Raising a lower bound with batches of operators: 7 electrons in 6 orbitals of SiF at 1.68 Å

SiF, with its nuclei 1.68 Å apart along z. We keep 7 electrons in 6 atom-centred combinations of ROHF/cc-pVDZ orbitals of the doublet, and freeze the other 16. They are 1 = s(Si), 2 = py(F), 3 = sp(Si→F), 4 = sp(F→Si), 5 = px(Si), 6 = py(Si).

Let a_p and b_p remove an up and a down electron from orbital p, and E_pq = a_p†a_q + b_p†b_q. Then H = Σ h_pq E_pq + ½ Σ (pq|rs) (E_pq E_rs − δ_qr E_ps) is defined by these rounded integrals, with h_pq = h_qp and (pq|rs) = (qp|rs) = (rs|pq). Any others are set to zero. That can drop small repulsion integrals, apart from their mean field, which we add to h. With that and the rounding, this H is only a model of the active space. Energies are in millihartree.
h11 = −2349, h22 = −3694, h33 = −2406, h44 = −4432, h55 = −2083, h66 = −2119, h13 = −298, h14 = −48, h26 = −59, h34 = −456
(11|11) = 429, (11|22) = 244, (11|33) = 361, (11|44) = 277, (11|55) = 368, (11|66) = 375, (22|22) = 883, (22|33) = 351, (22|44) = 852, (22|55) = 267, (22|66) = 268, (33|33) = 397, (33|44) = 409, (33|55) = 332, (33|66) = 345, (44|44) = 1117, (44|55) = 297, (44|66) = 298, (55|55) = 360, (55|66) = 327, (66|66) = 379
(13|13) = 56, (14|14) = 3, (15|15) = 80, (16|16) = 81, (23|23) = 10, (24|24) = 101, (25|25) = 2, (26|26) = 4, (34|34) = 16, (35|35) = 21, (36|36) = 29, (45|45) = 4, (56|56) = 20
(11|13) = −23, (11|14) = 7, (11|26) = −4, (11|34) = 3, (22|13) = 62, (22|14) = −18, (22|26) = −11, (22|34) = 16, (33|13) = 32, (33|14) = 4, (33|26) = 6, (33|34) = 28, (44|13) = 75, (44|14) = −21, (44|26) = −5, (44|34) = 30, (55|13) = 6, (55|34) = 7, (66|13) = 14, (66|34) = 11
(12|16) = −3, (12|23) = 2, (12|36) = 3, (13|14) = −7, (13|26) = 7, (13|34) = 16, (15|35) = 11, (15|45) = −5, (16|23) = 13, (16|24) = 10, (16|36) = 20, (16|46) = −4, (23|24) = 12, (23|36) = 11, (24|36) = 14, (26|34) = 5, (35|45) = −3

E₀ is the lowest energy of this finite-basis H for 7 electrons with total spin 1/2. ⟨H⟩ is linear in the moments γ_pq = ⟨E_pq⟩ and Γ(pq|rs) = ⟨E_pq E_rs⟩ − δ_qr γ_ps, the spin-free one- and two-electron reduced density matrices (RDMs). As H is real, we can take the state to be real, with γ_pq = γ_qp and Γ(pq|rs) = Γ(rs|pq) = Γ(qp|sr). Minimizing ⟨H⟩ over all values of the moments that meet a chosen set of necessary conditions is a semidefinite program, and gives a lower bound (the variational 2-RDM method, or bootstrap).

Our operators are the excitations E_pq, the triplet excitations M_pq = √6 b_p†a_q, the singlet pairs S_pq = b_q a_p + b_p a_q, the triplet pairs T_pq = √6 a_q a_p, the hole pairs S† and T†, and c_p = √2 a_p and c†. The square roots only clear fractions. Averaging a state over all directions of its spin leaves γ and Γ unchanged, so we always do so, for trial states too. Then γ and Γ determine the averages of our operators' products, through ⟨a_p†a_q⟩ = γ_pq/2, ⟨a_p†b_r†b_s a_q⟩ = [2Γ(pq|rs) + Γ(ps|rq)]/6 and ⟨a_p†a_r†a_s a_q⟩ = [Γ(pq|rs) − Γ(ps|rq)]/6, and the same with a and b exchanged.

The N-representability conditions that we impose are:
- Sum rules, two for the number of electrons and one for the total spin: Σ γ_pp = 7, Σ_r Γ(pq|rr) = 6γ_pq and Σ Γ(pq|qp) = −12.
- The square O†O has ⟨O†O⟩ ≥ 0 for every real combination O of the operators in a chosen basis, so that their moment matrix ⟨A†B⟩ is positive semidefinite. It has a block for each type of operator, and the constant 1 counts as type E. Complete blocks give the P (S, T), Q (S†, T†) and G (E, M) conditions.

For a cubic operator O, the three-body terms cancel in the anticommutator {O†, O} = O†O + OO†, which we take as its square. So ⟨{O†, O}⟩ ≥ 0 is one more condition on the same moments (Erdahl). Cubic operators in the basis get blocks of their own, with entries ⟨{A†, B}⟩. The blocks Ec and Ma hold the products E_pq c_r (spin 1/2) and M_pq a_r (spin 3/2), and if complete they give the T2 condition. Sc and Ta hold S_pq c_r (spin 1/2) and T_pq a_r (spin 3/2), and give T1. Not all are independent, as S_pq c_r + S_qr c_p + S_rp c_q = 0.

This H is small enough to diagonalize, so we do that first. To make a trial state, we take the main kets of the exact lowest state, and optimize and round their amplitudes. This trial state, which we don't normalize, gives an upper bound. In its kets, pq creates the singlet pair a_p†b_q† + a_q†b_p†, pp creates a_p†b_p†, and a lone p creates a_p†.
ψ = 500|11 22 44 5⟩ + 238|11 22 34 5⟩ + 135|11 26 44 5⟩ + 80|11 22 33 5⟩ − 68|22 44 66 5⟩ + 45|11 26 34 5⟩ − 34|22 34 66 5⟩ − 29|22 33 44 5⟩ + 13|11 44 66 5⟩ − 12|22 33 66 5⟩ + 11|15 22 33 4⟩ + 10|11 26 33 5⟩ − 9|26 33 44 5⟩ − 8|14 22 66 5⟩ − 7|11 33 44 5⟩ − 7|16 23 44 5⟩ + 7|22 35 44 1⟩ + 6|11 44 56 2⟩ + 6|22 33 45 1⟩ − 5|15 22 44 3⟩ + 4|13 26 44 5⟩ + 3|11 34 66 5⟩ − 3|13 22 66 5⟩ − 3|14 26 33 5⟩ − 3|15 26 44 3⟩ + 2|11 24 36 5⟩ + 2|11 34 56 2⟩ + 2|16 24 33 5⟩
Its energy is U ≈ −13962.358, and its correlation energy, counted from the determinant of its most occupied natural orbitals, is 25. The orbitals hold 1.96, 1.90, 0.33, 1.68, 1.00 and 0.14 electrons, each rounded separately. By the gap we mean U minus the lower bound, and by a gain or loss a rise or fall of the lower bound. We also use E₀ to judge our progress and decide when to stop.

We start with every linear and quadratic operator in the basis. The bound is then −13966.80.

For a large molecule, one solve for each operator is too slow, so here we add batches of up to 6. A candidate is an operator or small group that would give its block a negative eigenvalue at the minimizer, and its square is that of the lowest eigenvector. In each round we shortlist up to 80 candidates, by cheap estimates that use ψ. Choices are made before rounding, and ties or very near ties are broken arbitrarily. Gains, losses and computed bounds follow from the rounded gaps, so a very small gain or loss shows as zero. Moments, matrix entries, weights and other diagnostics are each rounded from unrounded values, so they can disagree in the last digits, or show as zero when small. Numbers are computed in floating point unless they are called proved. Proved bounds are rounded outwards, and the windows between them come from the printed numbers, as do percentages. By the minimizer we mean the optimal moments, taken near their analytic centre if they aren't unique.

If a square averages to −v at the minimizer, forcing it up to zero should raise the bound by about kv²/2, where k is its stiffness. A new operator often gains more than that, since it allows other squares too. One extra solve gives the stiffness of every square: 1/k = gᵀ(∇²Φ)⁻¹g, where g is the gradient of that average with respect to the independent moments, and Φ = −μ Σ log det is the interior-point solver's barrier, summed over the blocks and scalar inequalities, at the central path's point with μ = gap/200.

Candidates can overlap, if they push the minimizer the same way. With C_ij = g_iᵀ(∇²Φ)⁻¹g_j, the overlap of two is C_ij/√(C_ii C_jj), and a batch's joint estimate is the maximum of w·v − wᵀCw/2 over weights w ≥ 0. We fill batches in several ways: by violation per operator, by estimate per operator, by whatever adds most to the joint estimate per operator, and by estimate within each of the two most promising blocks, if that gives a full batch that is new. To offset the factors √6, we divide the violations in blocks Ma and Ta by 1.5 before comparing them. We then solve again for each batch and keep the best. The gains of single candidates and pairs are shown only for comparison, and the pairs are mostly those with the lowest and highest overlaps.

The dual solution is a certificate: it writes ⟨H⟩ as the bound plus nonnegative terms, such as weighted squares. A term's slack is its value in ψ, so the slacks add up to the gap and show where the bound, or ψ, falls short. In a tight certificate, an operator's square can therefore have a large weight only if the operator nearly annihilates ψ. A certificate's split into squares isn't unique, so squares that we quote in different places can come from different splits.

Round 1. The gap is 4.44.
Terms with most slack, taking at most one from each block: the square of E15 + 0.28 E53 + 0.17 E35 − 0.12 E54 + … with weight 31 has 0.8; the square of M13 + 0.76 M11 + 0.72 M26 − 0.62 M14 + … with weight 19 has 0.6; the square of S15† − 0.14 S45† + 0.05 S35† with weight 24 has 0.6.
The off-diagonal moments that lower the minimizer's energy most, relative to ψ, are Γ(16|61) = −0.14 (−0.10 in ψ; coefficient 81 in ⟨H⟩, counting every term with this moment), Γ(13|22) = 0.014 (0.030 in ψ; coefficient 124 in ⟨H⟩), Γ(15|53) = −0.10 (−0.04 in ψ; coefficient 22 in ⟨H⟩) and Γ(16|16) = −0.257 (−0.243 in ψ; coefficient 81 in ⟨H⟩).
The candidates in any of the batches:
add | lowest eigenvector of the enlarged matrix | eigenvalue −v | eigenvector's square in ψ | k | kv²/2 | gain
E11c5, E14c5, E15c1, E45c1 | 0.9 E15c1 + 0.4 E11c5 − 0.2 E45c1 − 0.09 E14c5 | −0.033 | 0.0069 | 3200 | 1.7 | 0.96
E11c5, E15c1 | 0.9 E15c1 + 0.4 E11c5 | −0.019 | 0.0052 | 1600 | 0.29 | 0.30
M11a3, M51a5 | M11a3 − 0.06 M51a5 | −0.0059 | 0.010 | 2800 | 0.05 | 0.05
M53a4 | M53a4 | −0.0059 | 0.011 | 640 | 0.01 | 0.01
S11c3, S11c4, S66c3 | 0.9 S11c3 − 0.4 S11c4 + 0.2 S66c3 | −0.017 | 0.025 | 570 | 0.08 | 0.13
S15c2, S15c6, S35c6 | S15c6 − 0.2 S15c2 + 0.1 S35c6 | −0.039 | 0.018 | 940 | 0.71 | 0.90
S15c2, S15c6, S35c6, S56c1 | 0.8 S15c6 − 0.5 S56c1 − 0.2 S15c2 + 0.1 S35c6 | −0.066 | 0.034 | 160 | 0.35 | 1.18
T13a4 | T13a4 | −0.011 | 0.0028 | 2900 | 0.18 | 0.18
Some pairs of them:
one | other | overlap | gain from both
E11c5, E14c5, E15c1, E45c1 | M53a4 | −0.02 | 0.97
E11c5, E14c5, E15c1, E45c1 | S15c2, S15c6, S35c6 | 0.62 | 0.98
E11c5, E15c1 | M11a3, M51a5 | −0.57 | 0.63
M53a4 | T13a4 | 0.47 | 0.18
The batches:
filled by | candidates | sum of estimates | joint estimate | gain
most violated | S15c2, S15c6, S35c6, S56c1; E11c5, E15c1 | 0.64 | 0.55 | 1.18
highest estimates | E11c5, E14c5, E15c1, E45c1; T13a4; M53a4 | 1.89 | 1.9 | 1.09
best joint estimate | E11c5, E14c5, E15c1, E45c1; M11a3, M51a5 | 1.75 | 2.1 | 1.08
block Sc only | S15c2, S15c6, S35c6; S11c3, S11c4, S66c3 | 0.79 | 0.78 | 0.98
We keep E11c5, E15c1, S15c2, S15c6, S35c6 and S56c1.

Round 2. The gap is 3.26.
Slack in each block or other part of the certificate, leaving out any that rounds to zero: E 0.63, M 0.99, S 0.32, S† 0.29, T 0.17, T† 0.22, Sc 0.64.
Terms with most slack: the square of S15c6 − 0.26 S15c2 − 0.2 S56c1 + 0.12 S35c6 with weight 29 has 0.6; the square of M43 + 0.96 M13 + 0.82 M33 + 0.7 M26 + … with weight 15 has 0.38; the square of S13 − 0.45 S14 + 0.28 S55 + 0.25 S33 + … with weight 23 has 0.22.
The candidates in any of the batches:
add | eigenvector | −v | in ψ | k | kv²/2 | gain
E45c1 | 0.9 E15c1 + 0.4 E11c5 − 0.2 E45c1 | −0.0069 | 0.0078 | 2600 | 0.06 | 0.05
M11a2, M12a4 | M11a2 + 0.2 M12a4 | −0.0064 | 0.0061 | 5600 | 0.11 | 0.11
M11a3, M11a4, M51a5, M61a6 | 0.8 M11a3 − 0.5 M11a4 − 0.1 M61a6 − 0.07 M51a5 | −0.016 | 0.011 | 2300 | 0.29 | 0.34
M11a3, M51a5, M61a6 | M11a3 − 0.1 M61a6 − 0.06 M51a5 | −0.011 | 0.010 | 2700 | 0.16 | 0.16
S11c3, S11c4, S55c3, S66c3 | 0.9 S11c3 − 0.4 S11c4 + 0.2 S55c3 + 0.1 S66c3 | −0.024 | 0.023 | 1300 | 0.37 | 0.27
S12c5 | 0.8 S56c1 − 0.4 S15c6 + 0.3 S15c2 + 0.2 S12c5 + … | −0.017 | 0.016 | 200 | 0.03 | 0.04
S13c4, S14c3 | 0.7 S13c4 − 0.7 S14c3 | −0.0068 | 0.0085 | 2600 | 0.06 | 0.06
S25c1 | 0.9 S56c1 − 0.4 S15c6 − 0.2 S25c1 + 0.1 S15c2 + … | −0.018 | 0.017 | 170 | 0.03 | 0.04
S55c1, S66c1 | 0.9 S55c1 − 0.5 S66c1 | −0.011 | 0.0052 | 130 | 0.01 | 0.01
T13a4 | T13a4 | −0.011 | 0.0028 | 3000 | 0.18 | 0.17
Some pairs of them:
one | other | overlap | gain from both
E45c1 | S12c5 | −0.44 | 0.13
M11a2, M12a4 | S11c3, S11c4, S55c3, S66c3 | 0.04 | 0.36
S12c5 | S25c1 | 1.00 | 0.04
S13c4, S14c3 | T13a4 | 0.76 | 0.17
The batches:
filled by | candidates | sum of estimates | joint estimate | gain
most violated | S25c1; S12c5; T13a4; E45c1; S55c1, S66c1 | 0.31 | 0.32 | 0.31
highest estimates | T13a4; S11c3, S11c4, S55c3, S66c3; E45c1 | 0.61 | 0.49 | 0.31
best joint estimate | T13a4; M11a2, M12a4; M11a3, M51a5, M61a6 | 0.45 | 0.56 | 0.36
block Ma only | M11a3, M11a4, M51a5, M61a6; M11a2, M12a4 | 0.40 | 0.45 | 0.40
block Sc only | S11c3, S11c4, S55c3, S66c3; S13c4, S14c3 | 0.43 | 0.38 | 0.45
We keep S11c3, S11c4, S13c4, S14c3, S55c3 and S66c3. To see why S11c3 and S11c4 go together, note that S11c3|11 22 34 5⟩ = S11c4|11 22 44 5⟩. These kets have amplitudes 238 and 500 in ψ, so they cancel in S11c3 − 0.48 S11c4. Its square averages to 0.21 in ψ, against 1.4 for S11c3 alone. The new certificate has S11c4 in the square of S11c3 + 0.78 S13c4 − 0.76 S14c3 − 0.44 S11c4 + …, with weight 9.2, and its cross terms with S11c4 supply −37 of the coefficient −46 of Γ(11|13) in ⟨H⟩.

Round 3. The gap is 2.810.
The candidates in any of the batches:
add | eigenvector | −v | in ψ | k | kv²/2 | gain
E45c1 | 0.9 E15c1 + 0.4 E11c5 − 0.1 E45c1 | −0.0036 | 0.0052 | 3800 | 0.025 | 0.019
S12c5 | 0.8 S56c1 − 0.4 S15c6 + 0.3 S15c2 + 0.2 S12c5 + … | −0.019 | 0.016 | 210 | 0.038 | 0.047
S25c1 | 0.9 S56c1 − 0.4 S15c6 − 0.2 S25c1 + 0.1 S15c2 + … | −0.020 | 0.017 | 180 | 0.036 | 0.047
S33c4 | 0.6 S11c3 + 0.6 S33c4 − 0.3 S14c3 + 0.3 S13c4 + … | −0.0055 | 0.0059 | 5500 | 0.083 | 0.104
S44c1 | 0.7 S11c3 + 0.6 S13c4 − 0.3 S11c4 + 0.1 S44c1 + … | −0.0023 | 0.0087 | 19000 | 0.050 | 0.049
S44c3 | 0.7 S11c3 − 0.5 S44c3 − 0.3 S11c4 + 0.2 S13c4 + … | −0.0080 | 0.0070 | 6500 | 0.21 | 0.179
S55c1 | S55c1 − 0.07 S11c3 − 0.07 S55c3 + 0.03 S11c4 + … | −0.029 | 0.0001 | 150 | 0.063 | 0.100
S55c4 | 0.9 S55c4 + 0.4 S55c3 + … | −0.025 | 0.0002 | 350 | 0.11 | 0.104
Some pairs of them:
one | other | overlap | gain from both
E45c1 | S12c5 | −0.46 | 0.113
S12c5 | S25c1 | 1.00 | 0.047
S12c5 | S44c1 | 0.08 | 0.090
S44c1 | S44c3 | 0.47 | 0.278
The batches:
filled by | candidates | sum of estimates | joint estimate | gain
most violated | S55c1; S55c4; S25c1; S12c5; S44c3; S33c4 | 0.540 | 0.45 | 0.525
highest estimates | S44c3; S55c4; S33c4; S55c1; S44c1; S12c5 | 0.554 | 0.45 | 0.696
best joint estimate | S44c3; S55c4; S55c1; S12c5; E45c1; S33c4 | 0.529 | 0.51 | 0.567
We keep S12c5, S33c4, S44c1, S44c3, S55c1 and S55c4. Note that S13c4|11 22 34 5⟩ = −0.5 S44c1|11 22 44 5⟩. These kets have amplitudes 238 and 500 in ψ, so they cancel in S13c4 + 0.24 S44c1. Its square averages to 0.017 in ψ, against 0.30 for S13c4 alone. The new certificate has S44c1 in the square of S11c3 + 0.86 S13c4 + 0.76 S33c4 − 0.4 S11c4 + 0.2 S44c1 + …, with weight 19, and its cross terms with S44c1 supply 12 of the coefficient 14 of Γ(11|14) in ⟨H⟩.

Round 4. The gap is 2.114.
Slack by part: E 0.35, M 0.62, S 0.04, S† 0.24, T† 0.15, Sc 0.71.
Terms with most slack: the square of S15c6 − 0.26 S15c2 − 0.24 S56c1 + 0.09 S35c6 + … with weight 29 has 0.5; the square of M13 + 0.7 M43 − 0.52 M14 + 0.48 M26 + … with weight 38 has 0.29.
Off the diagonal, the energy is lowered most by Γ(16|61) = −0.117 (−0.101 in ψ; coefficient 81 in ⟨H⟩), Γ(13|13) = −0.097 (−0.080 in ψ; coefficient 56 in ⟨H⟩), Γ(15|53) = −0.065 (−0.040 in ψ; coefficient 22 in ⟨H⟩) and Γ(15|15) = −0.006 (0.000 in ψ; coefficient 80 in ⟨H⟩).
The candidates in any of the batches:
add | eigenvector | −v | in ψ | k | kv²/2 | gain
E11c6, E16c1, E23c1, E46c1 | 0.8 E16c1 + 0.4 E11c6 − 0.3 E46c1 − 0.09 E23c1 | −0.0042 | 0.0029 | 5500 | 0.049 | 0.059
E35c1 | 0.9 E15c1 + 0.4 E11c5 + 0.05 E35c1 | −0.0036 | 0.0042 | 12000 | 0.078 | 0.055
E45c1 | 0.9 E15c1 + 0.4 E11c5 − 0.1 E45c1 | −0.0051 | 0.0046 | 5400 | 0.070 | 0.041
M11a2, M12a4 | M11a2 + 0.2 M12a4 | −0.0037 | 0.0057 | 5200 | 0.036 | 0.034
S11c2, S14c6, S22c6, S66c2 | S66c2 + 0.3 S22c6 + 0.1 S11c2 − 0.1 S14c6 | −0.014 | 0.0014 | 830 | 0.081 | 0.080
S22c1, S26c1, S33c1, S66c1 | 0.8 S66c1 − 0.4 S26c1 − 0.4 S33c1 − 0.1 S13c4 + … | −0.017 | 0.0036 | 620 | 0.090 | 0.167
S33c1 | 0.6 S11c3 + 0.5 S13c4 − 0.4 S44c3 − 0.2 S33c1 + … | −0.0015 | 0.0042 | 25000 | 0.028 | 0.052
S66c4 | 0.6 S11c3 + 0.5 S33c4 + 0.3 S13c4 + 0.2 S66c4 + … | −0.0017 | 0.0038 | 11000 | 0.016 | 0.048
Some pairs of them:
one | other | overlap | gain from both
E11c6, E16c1, E23c1, E46c1 | S22c1, S26c1, S33c1, S66c1 | 0.25 | 0.188
E35c1 | E45c1 | 0.68 | 0.060
E35c1 | S11c2, S14c6, S22c6, S66c2 | −0.14 | 0.131
M11a2, M12a4 | S33c1 | −0.08 | 0.092
The batches:
filled by | candidates | sum of estimates | joint estimate | gain
most violated | E45c1; S22c1, S26c1, S33c1, S66c1; E35c1 | 0.238 | 0.15 | 0.203
highest estimates | E35c1; E45c1; S33c1; M11a2, M12a4; S66c4 | 0.228 | 0.17 | 0.170
best joint estimate | E35c1; S11c2, S14c6, S22c6, S66c2; S33c1 | 0.187 | 0.22 | 0.192
block Sc only | S33c1; S11c2, S14c6, S22c6, S66c2; S66c4 | 0.125 | 0.13 | 0.181
block Ec only | E35c1; E45c1; E11c6, E16c1, E23c1, E46c1 | 0.197 | 0.13 | 0.103
We keep E35c1, E45c1, S22c1, S26c1, S33c1 and S66c1. The new certificate has E35c1 in the square of E15c1 + 0.5 E11c5 − 0.06 E45c1 + 0.04 E35c1, with weight 18.

Round 5. The gap is 1.911.
The candidates in any of the batches:
add | eigenvector | −v | in ψ | k | kv²/2 | gain
E13c5 | 0.9 E15c1 + 0.4 E11c5 − 0.05 E45c1 + 0.03 E13c5 + … | −0.0014 | 0.0044 | 82000 | 0.080 | 0.041
E14c5 | 0.9 E15c1 + 0.4 E11c5 − 0.06 E14c5 − 0.06 E45c1 + … | −0.0013 | 0.0044 | 63000 | 0.053 | 0.033
E15c3 | 0.9 E15c1 + 0.4 E11c5 − 0.05 E45c1 + 0.02 E15c3 + … | −0.00069 | 0.0042 | 100000 | 0.024 | 0.018
E15c4 | 0.9 E15c1 + 0.4 E11c5 − 0.06 E45c1 − 0.05 E15c4 + … | −0.0010 | 0.0041 | 83000 | 0.042 | 0.027
E31c5 | 0.9 E15c1 + 0.4 E11c5 − 0.05 E45c1 − 0.006 E31c5 + … | −0.000040 | 0.0045 | 110000 | <0.001 | 0.001
E44c5 | 0.9 E15c1 + 0.4 E11c5 − 0.05 E45c1 + 0.007 E44c5 + … | −0.000027 | 0.0045 | 100000 | <0.001 | 0.001
M12a6, M61a2 | M12a6 + 0.1 M61a2 | −0.0051 | 0.0022 | 1500 | 0.020 | 0.041
S11c2, S22c6, S66c2 | S66c2 + 0.2 S22c6 + 0.1 S11c2 | −0.0055 | 0.0040 | 590 | 0.009 | 0.014
S15c4, S35c4, S45c3 | 0.7 S35c4 − 0.7 S45c3 + 0.07 S15c4 | −0.0066 | 0.014 | 1200 | 0.026 | 0.029
S36c2, S46c2, S66c4 | 0.7 S36c2 + 0.4 S33c4 + 0.3 S11c3 + 0.3 S66c4 + … | −0.0046 | 0.0014 | 6700 | 0.071 | 0.124
Some pairs of them:
one | other | overlap | gain from both
E13c5 | M12a6, M61a2 | −0.08 | 0.091
E15c3 | E15c4 | 0.92 | 0.028
E15c3 | S11c2, S22c6, S66c2 | −0.08 | 0.037
E31c5 | E44c5 | 1.00 | 0.002
The batches:
filled by | candidates | sum of estimates | joint estimate | gain
most violated | S15c4, S35c4, S45c3; S11c2, S22c6, S66c2 | 0.035 | 0.030 | 0.035
highest estimates | E13c5; E14c5; E15c4; E15c3; M12a6, M61a2 | 0.219 | 0.11 | 0.202
best joint estimate | E13c5; S36c2, S46c2, S66c4; M12a6, M61a2 | 0.171 | 0.17 | 0.200
block Sc only | S36c2, S46c2, S66c4; S15c4, S35c4, S45c3 | 0.097 | 0.093 | 0.150
block Ec only | E13c5; E14c5; E15c4; E15c3; E31c5; E44c5 | 0.199 | 0.082 | 0.158
We keep E13c5, E14c5, E15c3, E15c4, M12a6 and M61a2. The new certificate has E15c3 in the square of E15c1 + 0.5 E11c5 − 0.05 E15c4 + 0.021 E15c3 + …, with weight 37.

Round 6. The gap is 1.709.
The candidates in any of the batches:
add | eigenvector | −v | in ψ | k | kv²/2 | gain
E31c5 | 0.9 E15c1 + 0.4 E11c5 − 0.05 E15c4 − 0.004 E31c5 + … | −0.000021 | 0.0027 | 270000 | <0.001 | 0.001
E33c5, E35c3, E44c5, E45c4 | 0.6 E35c3 + 0.6 E45c4 + 0.3 E33c5 + 0.3 E44c5 + … | −0.0043 | 0.0019 | 15000 | 0.14 | 0.180
E35c4 | 0.9 E15c1 + 0.4 E11c5 − 0.06 E15c4 − 0.003 E35c4 + … | −0.000011 | 0.0027 | 280000 | <0.001 | 0.001
M11a5 | M11a5 | −0.0022 | 0.0054 | 3300 | 0.008 | 0.010
M13a4, M31a4 | 0.9 M13a4 + 0.4 M12a6 − 0.06 M31a4 + 0.06 M61a2 | −0.0030 | 0.0018 | 6900 | 0.031 | 0.071
S15c4, S35c4, S45c3 | 0.7 S35c4 − 0.7 S45c3 + 0.05 S15c4 | −0.0079 | 0.013 | 1400 | 0.044 | 0.039
S22c3, S26c3, S66c4 | 0.6 S26c3 − 0.4 S33c4 − 0.4 S66c4 − 0.3 S55c4 + … | −0.0049 | 0.0012 | 2400 | 0.029 | 0.059
S26c4 | 0.7 S33c4 + 0.5 S11c3 + 0.4 S13c4 + 0.07 S26c4 + … | −0.0011 | 0.0023 | 7200 | 0.004 | 0.026
S36c2, S46c2, S66c4 | 0.7 S36c2 + 0.4 S33c4 + 0.3 S11c3 + 0.3 S66c4 + … | −0.0047 | 0.0013 | 6500 | 0.072 | 0.116
Some pairs of them:
one | other | overlap | gain from both
E31c5 | E35c4 | 0.99 | 0.002
E33c5, E35c3, E44c5, E45c4 | S15c4, S35c4, S45c3 | 0.73 | 0.180
E33c5, E35c3, E44c5, E45c4 | S36c2, S46c2, S66c4 | 0.06 | 0.270
E35c4 | M11a5 | −0.19 | 0.010
The batches:
filled by | candidates | sum of estimates | joint estimate | gain
most violated | S15c4, S35c4, S45c3; S22c3, S26c3, S66c4 | 0.073 | 0.064 | 0.080
highest estimates | E33c5, E35c3, E44c5, E45c4; M13a4, M31a4 | 0.171 | 0.16 | 0.200
best joint estimate | E33c5, E35c3, E44c5, E45c4; M11a5; S26c4 | 0.152 | 0.15 | 0.205
block Ec only | E33c5, E35c3, E44c5, E45c4; E31c5; E35c4 | 0.14 | 0.14 | 0.197
block Sc only | S36c2, S46c2, S66c4; S15c4, S35c4, S45c3 | 0.116 | 0.10 | 0.139
We keep E33c5, E35c3, E44c5, E45c4, M11a5 and S26c4.

Round 7. The gap is 1.504.
Terms with most slack: the square of M13 + 0.73 M43 + 0.61 M26 − 0.49 M14 + … with weight 36 has 0.17; the square of S11c3 + 0.94 S13c4 + 0.61 S33c4 − 0.43 S44c3 + … with weight 19 has 0.16; the square of T45† + 0.43 T35† + 0.2 T15† with weight 13 has 0.13.
The candidates in any of the batches:
add | eigenvector | −v | in ψ | k | kv²/2 | gain
E11c1, E11c3, E13c1, E26c1 | 0.9 E13c1 + 0.4 E11c3 + 0.2 E26c1 − 0.1 E11c1 | −0.0021 | 0.0020 | 20000 | 0.044 | 0.055
E31c5 | 0.6 E15c1 + 0.5 E35c3 + 0.4 E45c4 + 0.014 E31c5 + … | −0.00018 | 0.0012 | 260000 | 0.004 | 0.011
E41c5 | 0.7 E15c1 + 0.4 E35c3 + 0.4 E45c4 − 0.03 E41c5 + … | −0.00015 | 0.0012 | 470000 | 0.005 | 0.011
S22c3 | 0.7 S11c3 − 0.5 S44c3 − 0.3 S11c4 − 0.1 S22c3 + … | −0.0018 | 0.0034 | 4300 | 0.007 | 0.030
S22c4 | 0.7 S11c3 − 0.5 S44c3 − 0.3 S11c4 − 0.05 S22c4 + … | −0.0012 | 0.0036 | 3800 | 0.003 | 0.017
S24c1, S36c1, S46c1 | 0.9 S36c1 − 0.4 S46c1 + 0.04 S24c1 | −0.0042 | 0.00087 | 2400 | 0.021 | 0.026
S26c3, S66c4 | 0.7 S26c3 − 0.5 S33c4 − 0.3 S66c4 − 0.3 S11c3 + … | −0.0045 | 0.0017 | 3600 | 0.036 | 0.049
S36c1, S46c1 | S36c1 − 0.3 S46c1 | −0.0032 | 0.00084 | 1900 | 0.010 | 0.012
Some pairs of them:
one | other | overlap | gain from both
E31c5 | E41c5 | 0.96 | 0.012
E31c5 | S22c4 | 0.05 | 0.027
E31c5 | S24c1, S36c1, S46c1 | −0.04 | 0.039
S22c3 | S22c4 | 0.95 | 0.034
The batches:
filled by | candidates | sum of estimates | joint estimate | gain
most violated | S26c3, S66c4; S22c3; S36c1, S46c1; S22c4 | 0.056 | 0.043 | 0.104
highest estimates | S26c3, S66c4; E11c1, E11c3, E13c1, E26c1 | 0.080 | 0.081 | 0.095
best joint estimate | S26c3, S66c4; E11c1, E11c3, E13c1, E26c1 | 0.080 | 0.081 | 0.095
block Sc only | S26c3, S66c4; S24c1, S36c1, S46c1; S22c3 | 0.064 | 0.051 | 0.080
block Ec only | E11c1, E11c3, E13c1, E26c1; E41c5; E31c5 | 0.053 | 0.051 | 0.068
We keep S22c3, S22c4, S26c3, S36c1, S46c1 and S66c4. Note that S22c3|11 22 34 5⟩ = S22c4|11 22 44 5⟩. These kets have amplitudes 238 and 500 in ψ, so they cancel in S22c3 − 0.48 S22c4. Its square averages to 0.053 in ψ, against 1.2 for S22c3 alone.

Round 8. The gap is 1.400.
Slack by part: E 0.21, M 0.24, S† 0.19, T† 0.26, Ec 0.12, Ma 0.06, Sc 0.32.
The candidates in any of the batches:
add | eigenvector | −v | in ψ | k | kv²/2 | gain
E31c5 | 0.7 E15c1 + 0.4 E35c3 + 0.4 E45c4 + 0.014 E31c5 + … | −0.00017 | 0.0012 | 290000 | 0.004 | 0.012
E35c4, E45c3 | 0.8 E35c3 + 0.4 E45c4 + 0.3 E15c1 + 0.2 E33c5 + … | −0.0024 | 0.0047 | 4200 | 0.012 | 0.037
E41c5 | 0.7 E15c1 + 0.4 E35c3 + 0.4 E45c4 − 0.03 E41c5 + … | −0.00014 | 0.0012 | 470000 | 0.005 | 0.011
M11a2, M12a4 | M11a2 + 0.2 M12a4 | −0.0020 | 0.0056 | 2100 | 0.004 | 0.005
M33a5, M34a5, M43a5, M44a5 | 0.8 M44a5 + 0.4 M11a5 + 0.3 M33a5 + 0.2 M34a5 + … | −0.0061 | 0.0048 | 1600 | 0.030 | 0.041
S24c1 | 0.9 S36c1 − 0.4 S46c1 + 0.04 S24c1 | −0.0010 | 0.00084 | 3800 | 0.002 | 0.008
S25c3, S25c4, S56c4 | 0.8 S56c1 + 0.4 S25c3 − 0.3 S56c4 + 0.2 S15c2 + … | −0.0040 | 0.0092 | 9800 | 0.078 | 0.057
S35c2, S45c2 | 0.7 S56c1 − 0.5 S15c6 − 0.5 S35c2 + 0.2 S45c2 + … | −0.0013 | 0.014 | 5600 | 0.005 | 0.010
Some pairs of them:
one | other | overlap | gain from both
E31c5 | E41c5 | 0.97 | 0.012
E31c5 | M33a5, M34a5, M43a5, M44a5 | −0.23 | 0.055
E35c4, E45c3 | M11a2, M12a4 | 0.07 | 0.040
E35c4, E45c3 | M33a5, M34a5, M43a5, M44a5 | 0.62 | 0.055
The batches:
filled by | candidates | sum of estimates | joint estimate | gain
most violated | S25c3, S25c4, S56c4; E35c4, E45c3; S24c1 | 0.092 | 0.10 | 0.112
highest estimates | S25c3, S25c4, S56c4; E35c4, E45c3; E41c5 | 0.095 | 0.095 | 0.116
best joint estimate | S25c3, S25c4, S56c4; E31c5; E35c4, E45c3 | 0.094 | 0.095 | 0.117
block Sc only | S25c3, S25c4, S56c4; S35c2, S45c2; S24c1 | 0.085 | 0.083 | 0.099
block Ma only | M33a5, M34a5, M43a5, M44a5; M11a2, M12a4 | 0.034 | 0.036 | 0.047
We keep E31c5, E35c4, E45c3, S25c3, S25c4 and S56c4.

With 48 operators added, the bound is −13963.641 and the gap is 1.283. We stop here to keep the program small.

Gains from completing one block: Ec → 0.823; Ma → 0.425; Sc → 0.212; Ta → 0.000.
Completing every cubic block would leave a gap of 0.386.

Call an orbital full if it holds over 1.5 electrons in ψ, empty if under 0.5, and otherwise half-full. This is what the bound loses when a whole class of operators is taken out of the basis, leaving aside the constant and any linear operators:
block | takes electrons from | puts them into | operators | loss
Ec | full, half-full | full | 7 | 0.452
Ec | empty, half-full | full | 3 | 0.089
Ec | full, half-full | empty | 3 | 0.112
Ec | empty, half-full | empty | 2 | 0.193
Ma | full, half-full | full | 1 | 0.000
Ma | empty, full | full | 1 | 0.000
Ma | full, full | empty | 1 | 0.000
Sc | empty, full, full | – | 8 | 1.135
Sc | full, full, full | – | 4 | 0.581
Sc | full, full, half-full | – | 3 | 0.429
Sc | empty, full, half-full | – | 4 | 0.429
Sc | empty, empty, full | – | 6 | 0.348
Sc | empty, empty, half-full | – | 1 | 0.013
Sc | full, half-full, half-full | – | 2 | 0.110
Sc | empty, half-full, half-full | – | 1 | 0.113
Sc | empty, empty, empty | – | 1 | 0.073

The sum-of-squares certificate for the conditions that we chose, rounded to rational numbers and verified in exact arithmetic, proves E₀ ≥ −13963.642. These are some of its main squares:
weight | operator | slack
258 | E43 − 0.72 E44 − 0.44 E22 + 1.18 + … | 0.10
45 | E15c1 + 0.56 E35c3 + 0.48 E11c5 + 0.42 E45c4 + … | 0.13
21 | S11c3 + 0.74 S13c4 − 0.46 S44c3 − 0.43 S11c4 + … | 0.14
17 | S26c3 − 0.6 S66c4 − 0.36 S22c3 − 0.29 S33c4 + … | 0.02
15 | S33c4 + 0.4 S44c3 + 0.16 S33c1 + 0.14 S66c4 + … | 0.01
14 | S56c1 + 0.54 S25c3 − 0.34 S56c4 + 0.21 S12c5 + … | 0.16
Since S56c1 takes an electron from the nearly empty py(Si), and its adjoint puts an electron into the nearly full s(Si), both nearly annihilate ψ, and its square averages to only 0.10 there.

With the trial state, we have proved −13963.642 ≤ E₀ ≤ −13962.358, a window of 1.284, or 5.1% of ψ's correlation energy. Our earlier diagonalization gave E₀ ≈ −13962.448, so the lower bound is off by 1.194 and the upper by 0.090.